A Delsarte–Yudin test of the matrices of PGL(2, 7) as a ground state of 1/(r² + 1)² on S⁴⁸

N = 336 classical particles lie on the unit sphere in ℝ⁴⁹, and r is the chord between two. The energy E sums 1/(r² + 1)² over all 56280 pairs, and E₀ is its minimum. The candidate is the Möbius maps of the projective line over GF(7), as orthogonal 7×7 matrices on the vectors of zero sum, scaled to unit Frobenius norm.

Bounds are rounded outwards (lower ones down, upper ones up). Unlike other decimals, differences from a bound (also as percentages) use its printed value, and shares of the slack are rounded so that they add up.

If g⁻¹g′ fixes j points, the inner product of g and g′ is (j − 1)/7. Besides the identity, the group has 147 elements with j = 0, 48 elements with j = 1, 140 elements with j = 2.

With t = x·y = 1 − r²/2, a pair has f(t) = 1/(3 − 2t)². The zonal polynomials of S⁴⁸ are P₁ = t, P₂ = (49t² − 1)/48, P₃ = (17t³ − t)/16, P₄ = (901t⁴ − 102t² + 1)/800, P₅ = (583t⁵ − 106t³ + 3t)/480, … Decimals are calculated from unrounded values, and then rounded.
t | partners n | f | P₂ | P₃ | P₄ | P₅
−1/7 | 147 | 49/529 | 0 | 2/343 | −53/60025 | −27/84035
0 | 48 | 1/9 | −1/48 | 0 | 1/800 | 0
1/7 | 140 | 49/361 | 0 | −2/343 | −53/60025 | 27/84035
So E/N = ½ Σ n f = 18.97618. The candidate's structure factors S_k = 1 + Σ n P_k are S₁ = 0, S₂ = 0, S₃ = 51/49, S₄ = 13833/17150, S₅ = 11978/12005, so it's a 2-design. Any configuration's S_k are sums of squares, and for h = Σ c_k P_k,
2E/N = 336c₀ − h(1) + Σ n (f − h) + Σ_(k≥1) c_k S_k.
A bound needs h ≤ f and c₁, c₂, … ≥ 0.

Interpolating f at its own −1/7, −1/7, 0, 0, 1/7, 1/7 gives Newton coefficients 49/529, 1372/12167, 12740/109503, 34496/328509, 0.09972566, 0.08995159, and h = 0.1142691 + 0.1563923 P₁ + 0.1575805 P₂ + 0.1393129 P₃ + 0.09995639 P₄ + 0.07405963 P₅. It proves E₀/N ≥ 18.8264, and misses the candidate by (c₃S₃ + c₄S₄ + c₅S₅)/2 ≈ 0.150.

In an ideal 3-design, the 335 partners would have Σt = −1, Σt² = 41/7, Σt³ = −1. Gauss quadrature puts them at the roots of 1001t² + 168t − 17, that is at −0.2389, 0.0711, with weights 80.04, 254.96. Let h touch f nearby. The divided differences of f at −1/4, −1/4, 1/10, 1/10 are
order 0: 4/49, 4/49, 25/196, 25/196
order 1: 32/343, 45/343, 125/686
order 2: 260/2401, 50/343
order 3: 1800/16807
Newton's products expand as
t + 1/4 = 1/4 + P₁
(t + 1/4)² = 65/784 + (1/2) P₁ + (48/49) P₂
(t + 1/4)²(t − 1/10) = 3/1568 + (97/1360) P₁ + (96/245) P₂ + (16/17) P₃
So h = 0.1141392 + (88617/571438) P₁ + (121920/823543) P₂ + (28800/285719) P₃. The slack f − h = (200/16807)(t + 1/4)²(t − 1/10)²(17 − 9t)/(3/2 − t)² is nonnegative on [−1, 1). Hence E₀/N ≥ (336c₀ − h(1))/2 ≈ (336 × 0.1141392 − 8707/16807)/2, and
18.9163 ≤ E₀/N ≤ 18.9762.

These bounds differ by 0.0599, which is 36% of the 0.165 saved over random positions. Of the slack, 6.7% comes from t = −1/7, 2.2% from t = 0, 3.4% from t = 1/7 and 87.7% from S₃.

Lower degrees give 18.53 (degree 1, contacts at −0.003) and 18.76 (degree 2, contacts at −1, 0.015).